A Delsarte–Yudin test of 2 mutually unbiased bases in dimension 16 as a ground state of 1/(r² + 2) on ℂP¹⁵

N = 32 pure states of a system with 16 levels act as classical particles. Unit vectors x and y have the distance r = √(1 − |⟨x,y⟩|²). The energy E sums 1/(r² + 2) over all 496 pairs, and E₀ is its minimum. The candidate is 2 of the 17 mutually unbiased bases that are known to exist here.

Bounds are rounded outwards (lower ones down, upper ones up). Unlike other decimals, differences from a bound (also as percentages) use its printed value.

A vector is orthogonal to the 15 others of its basis, and has squared overlap 1/16 with the 16 in other bases.

With t = |⟨x,y⟩|², a pair has f(t) = 1/(3 − t). The zonal polynomials of ℂP¹⁵ are P₁ = (16t − 1)/15, P₂ = (153t² − 34t + 1)/120, P₃ = (1140t³ − 513t² + 54t − 1)/680, … Decimals are calculated from unrounded values, and then rounded.
t | partners n | f | P₁ | P₂ | P₃
0 | 15 | 1/3 | −1/15 | 1/120 | −1/680
1/16 | 16 | 16/47 | 0 | −9/2048 | 133/139264
So E/N = ½ Σ n f = 491/94. The candidate's structure factors S_k = 1 + Σ n P_k are S₁ = 0, S₂ = 135/128, S₃ = 8645/8704, so it's a 1-design. Any configuration's S_k are sums of squares, and for h = Σ c_k P_k,
2E/N = 32c₀ − h(1) + Σ n (f − h) + Σ_(k≥1) c_k S_k.
A bound needs h ≤ f and c₁, c₂, … ≥ 0.

Interpolating f at its own 0, 1/16, 1/16 gives Newton coefficients 1/3, 16/141, 256/6627, and h = 12789/37553 + (2230/19881) P₁ + (10240/337977) P₂. It proves E₀/N ≥ 5.20742, and misses the candidate by (c₂S₂)/2 ≈ 0.0160.

With S₁ = 0 the 31 partners have the mean t = 1/31, so Jensen's inequality suggests a tangent there. At t = 1/31, f = 31/92 and f′ = 961/8464, so the tangent is h = 46097/135424 + (14415/135424) P₁. The slack f − h = (961/8464)(t − 1/31)²/(3 − t) is nonnegative on [0, 1). Hence E₀/N ≥ (32c₀ − h(1))/2 = (32 × 46097/135424 − 1891/4232)/2, and
5.222826 ≤ E₀/N ≤ 5.223405.

These bounds differ by 0.000579, which is 1.0% of the 0.0554 saved over random positions. Of the slack, 51.1% comes from t = 0 and 48.9% from t = 1/16. The candidate is not a ground state: numerical descent reaches a verified E/N ≤ 5.222827, which is below the candidate's E/N by 0.000577, or over 99% of the gap. So 5.222826 ≤ E₀/N ≤ 5.222827.